Two-electron density-matrix bounds for HOAl, (8e, 8o)

The model geometry is linear, with these bond lengths in Å: Al–O 1.68; O–H 0.95. H is the Coulomb Hamiltonian of 8 electrons in the 8 natural orbitals of a ¹A₁ CASSCF/cc-pVTZ solution, with 7 inner orbitals (5 a₁, 1 b₁, 1 b₂) kept full. This finite model is defined by its integrals in double precision, and its lower bounds say nothing about the continuum.

Orbitals (C2v labels; main atomic weights; outer means beyond the valence shells):
1 (a₁): mainly s (σ); O 2s 78%, Al 3p 12%
2 (a₁): σ(O–H); O 2p 71%, H 1s 24%
3 (b₁), 4 (b₂): O 2pπ
5 (b₁), 6 (b₂): outer O pπ
7 (a₁): σ*(O–H); H 1s 56%, O 2p 22%, non-valence 12%
8 (a₁): partly outer O sσ

The determinant Φ with occupations |22220000⟩ lies at −317.4438 hartree. E is H's lowest singlet eigenvalue, in millihartree (mEh) from there, and −E will be called the correlation energy. How closely does each positivity condition bound E, and what does it forbid?

Energy bounds are rounded outwards (lower ones down, upper ones up). The gaps and percentages that follow come from the printed numbers, and are rounded down where marked ≥.

⟨H⟩ is linear in the one- and two-electron density matrices (the moments), so its minimum under conditions that every state obeys is a lower bound, here certified in interval arithmetic. The minimizing moments are called the optimum. With annihilators a, occupations n = a†a and their total N, ⟨B†B⟩ ≥ 0 for any linear combination B of monomials aa (D), a†a† (Q) or a†a (G). For aaa (T1) or a†aa (T2), the three-electron terms cancel in ⟨B†B + BB†⟩ ≥ 0. The moments are spin-invariant, and obey the sum rules ⟨X(N − 8)⟩ = ⟨XS_z⟩ = 0 for X = 1 or a†a. So the 8 electrons form 10 singlet and 18 triplet pairs, as do the 8 holes. The 352 distinct moments fill blocks of these sizes.
operators | A₁ | A₂ | B₁ | B₂
D, Q, spin 0 | 16 | 4 | 8 | 8
D, Q, spin 1 | 8 | 4 | 8 | 8
G, spin 0 | 24 | 8 | 16 | 16
G, spin 1 | 24 | 8 | 16 | 16
T1, spin 1/2 | 52 | 32 | 42 | 42
T1, spin 3/2 | 12 | 16 | 14 | 14
T2, spin 1/2 | 160 | 96 | 128 | 128
T2, spin 3/2 | 64 | 48 | 56 | 56

H couples Φ by V = 260 mEh to a function with occupations |22111100⟩ that lies Δ = 2341 above it, so those two alone reach about Δ/2 − √(V² + Δ²/4) = −29. Full CI (492 ¹A₁ functions) gives a state Ψ with the leading weights |22220000⟩ 0.959, |22111100⟩ 0.0063, |21121010⟩ 0.0043, |21210110⟩ 0.0043, |20220020⟩ 0.0042, |22022000⟩ 0.0040 and occupations 1.987, 1.978, 1.975, 1.975, 0.024, 0.024, 0.022, 0.015. Ψ proves E ≤ −135.372 and is numerically exact, so a lower bound's gap to that is its own slack. Among cheaper upper bounds, CISD (51 functions) gives −128.4, CISDT (159 functions) gives −128.5 and CISDTQ (333 functions) gives −135.208.

In the ladder, Pauli caps each spin orbital at one electron. An eigenvalue is the least value of a condition's mean square over B with coefficients of norm 1, and the last column has those below −10⁻⁵ of the next two conditions, at each optimum.
conditions | E ≥ | gap | gap over −E | seconds | eigenvalues
D | −5093 | 4957.628 | 3662% | 0.04 | Q −2.7, G −11
D+Pauli | −2892 | 2756.628 | 2036% | 0.04 | Q −1.0, G −6.0
DQ | −1072 | 936.628 | 692% | 0.04 | G −1.6, T1 −0.23
DG | −149.91 | 14.538 | 11% | 0.08 | Q −0.024, T1 −0.019
DQG | −144.66 | 9.288 | 6.9% | 0.1 | T1 −0.0046, T2 −0.0069
DQG+T1 | −138.86 | 3.488 | 2.6% | 0.2 | T2 −0.00095
DQG+T2 | −135.750 | 0.378 | 0.28% | 1.3 | –
DQG+T1+T2 | −135.750 | 0.378 | 0.28% | 1.5 | –

D alone lets orbital 1 [mainly s (σ)] hold 3.81 electrons, and Pauli closes 44% of the D gap.

The D+Pauli optimum violates Q, for example on orbitals 2 [σ(O–H)] and 3 [O 2pπ]. For B = a†₂↑a†₃↓, B†B = (1−n₂↑)(1−n₃↓) = 1 − n₂↑ − n₃↓ + n₂↑n₃↓ has the mean 0.002 in Ψ, but −0.798 in that optimum. In all, Q closes 66% of the D+Pauli gap. Imposing this inequality alone gives E ≥ −2831, or 3.4% of the gain from Q. All of Q on these 2 orbitals gives E ≥ −2790, or 5.6% of that gain.

The DQ optimum violates G, for example on orbitals 1 [mainly s (σ)] and 2 [σ(O–H)]. Take B₁ = a†₂↓a₁↓ and B₂ = a†₁↑a₂↑.
rounded mean of | Ψ | DQ
B₁†B₁ = n₁↓(1−n₂↓) = n₁↓ − n₁↓n₂↓ | 0.011 | −0.010
B₂†B₂ = (1−n₁↑)n₂↑ = n₂↑ − n₁↑n₂↑ | 0.006 | −0.010
B₁†B₂ = a†₁↓a₂↓a†₁↑a₂↑ = a†₁↑a†₁↓a₂↓a₂↑ | 0.001 | −0.058
The last column's −0.010 for B₁ is already impossible, and the cross term makes it worse. For B = B₁ + B₂, ⟨B†B⟩ = −0.010 − 0.010 − 2×0.058 = −0.136, against 0.019 in Ψ. In all, G closes 99.0% of the DQ gap. Imposing this 2×2 block alone gives E ≥ −1066, or 0.6% of the gain from G. All of G on these 2 orbitals gives E ≥ −1062, or 1.1% of that gain.

The DG optimum violates Q, for example on orbitals 2 [σ(O–H)] and 7 [σ*(O–H)]. Take B₁ = a†₇↑a†₇↓ and B₂ = a†₂↑a†₂↓.
rounded mean of | Ψ | DG
B₁†B₁ = (1−n₇↑)(1−n₇↓) = 1 − n₇↑ − n₇↓ + n₇↑n₇↓ | 0.9833 | 0.9841
B₂†B₂ = (1−n₂↑)(1−n₂↓) = 1 − n₂↑ − n₂↓ + n₂↑n₂↓ | 0.0050 | 0.0044
B₁†B₂ = a₇↓a₇↑a†₂↑a†₂↓ = a†₂↑a†₂↓a₇↓a₇↑ | −0.0666 | −0.0771
In the last column the cross term's size exceeds the Cauchy–Schwarz limit √(0.9841×0.0044) = 0.0658. For B = B₁ + 10B₂, ⟨B†B⟩ = 0.9841 + 100×0.0044 − 20×0.0771 = −0.1179, against 0.1513 in Ψ. In all, Q closes 36% of the DG gap. Imposing this 2×2 block alone gives E ≥ −149.77, or 2.7% of the gain from Q. All of Q on these 2 orbitals gives E ≥ −149.77, or 2.7% of that gain.

The DQG optimum violates T1, for example on orbitals 1 [mainly s (σ)], 2 [σ(O–H)] and 7 [σ*(O–H)]. Take B₁ = a₂↑a₁↓a₁↑ and B₂ = a₇↓a₇↑a₂↑ (braces are anticommutators).
rounded mean of | Ψ | DQG
{B₁†, B₁} = n₁↑n₁↓n₂↑ + (1−n₁↑)(1−n₁↓)(1−n₂↑) = 1 − n₁↑ − n₁↓ − n₂↑ + n₁↑n₁↓ + n₁↑n₂↑ + n₁↓n₂↑ | 0.9787 | 0.9810
{B₂†, B₂} = n₂↑n₇↑n₇↓ + (1−n₂↑)(1−n₇↑)(1−n₇↓) | 0.0010 | 0.0008
{B₁†, B₂} = [n₂↑ + (1−n₂↑)]a†₁↑a†₁↓a₇↓a₇↑ = a†₁↑a†₁↓a₇↓a₇↑ | −0.0132 | −0.0382
In the last column the cross term's size exceeds the Cauchy–Schwarz limit √(0.9810×0.0008) = 0.0280. For B = B₁ + 18B₂, ⟨B†B + BB†⟩ = 0.9810 + 324×0.0008 − 36×0.0382 = −0.1350, against 0.8275 in Ψ. In all, T1 closes 62% of the DQG gap. Imposing this 2×2 block alone gives E ≥ −144.62, or 0.7% of the gain from T1. All of T1 on these 3 orbitals gives E ≥ −144.50, or 2.8% of that gain.

The DQG optimum violates T2, for example on orbitals 1 [mainly s (σ)], 2 [σ(O–H)] and 7 [σ*(O–H)]. Take B₁ = a†₇↓a₂↑a₁↓ and B₂ = a†₁↑a₇↑a₂↑.
rounded mean of | Ψ | DQG
{B₁†, B₁} = n₁↓n₂↑(1−n₇↓) + (1−n₁↓)(1−n₂↑)n₇↓ = n₇↓ + n₁↓n₂↑ − n₁↓n₇↓ − n₂↑n₇↓ | 0.9787 | 0.9815
{B₂†, B₂} = (1−n₁↑)n₂↑n₇↑ + n₁↑(1−n₂↑)(1−n₇↑) | 0.0015 | 0.0008
{B₁†, B₂} = −[n₂↑ + (1−n₂↑)]a†₁↑a†₁↓a₇↓a₇↑ = −a†₁↑a†₁↓a₇↓a₇↑ | 0.0132 | 0.0382
In the last column the cross term's size exceeds the Cauchy–Schwarz limit √(0.9815×0.0008) = 0.0280. For B = B₁ − 18B₂, ⟨B†B + BB†⟩ = 0.9815 + 324×0.0008 − 36×0.0382 = −0.1345, against 0.9895 in Ψ. In all, T2 closes 96% of the DQG gap. Imposing this 2×2 block alone gives E ≥ −144.61, or 0.6% of the gain from T2. All of T2 on these 3 orbitals gives E ≥ −144.46, or 2.2% of that gain.

T2 closes 89% of the DQG+T1 gap. Its eigenvalue −0.00095 at that optimum belongs to B = 0.36 a†₃↑a₅↑a₁↑ + 0.36 a†₄↑a₆↑a₁↑ − 0.21 a†₅↑a₈↑a₃↑ − 0.21 a†₆↑a₈↑a₄↑ + 0.19 a†₃↓a₅↓a₁↑ + …

The optima's moments, here and above, are uncertified. In this selection, n with no arrow counts both spins, and S is an orbital's spin.
rounded mean of | Ψ | DQG+T1+T2 | DQG+T1 | DQG | DQ
n₁ | 1.987 | 1.987 | 1.986 | 1.983 | 1.806
n₂ | 1.978 | 1.978 | 1.977 | 1.976 | 1.806
n₃, n₄ | 1.975 | 1.975 | 1.974 | 1.974 | 1.808
n₅, n₆ | 0.024 | 0.024 | 0.025 | 0.026 | 0.192
n₇ | 0.022 | 0.022 | 0.023 | 0.024 | 0.195
n₈ | 0.015 | 0.015 | 0.016 | 0.017 | 0.194
a†₇↑a†₇↓a₂↓a₂↑ | −0.067 | −0.067 | −0.069 | −0.074 | −0.291
a†₅↑a†₅↓a₃↓a₃↑ | −0.065 | −0.065 | −0.067 | −0.065 | −0.321
a†₈↑a†₈↓a₁↓a₁↑ | −0.030 | −0.030 | −0.027 | −0.007 | −0.327
S₃·S₅ | −0.009 | −0.009 | −0.010 | −0.009 | 0.000
S₂·S₇ | −0.007 | −0.007 | −0.007 | −0.007 | −0.003

So −135.750 ≤ E ≤ −135.372. CISD provably holds at least 128.4/144.66 ≥ 88.7% of the correlation energy by DQG, and 128.4/135.750 ≥ 94.5% by DQG+T1+T2.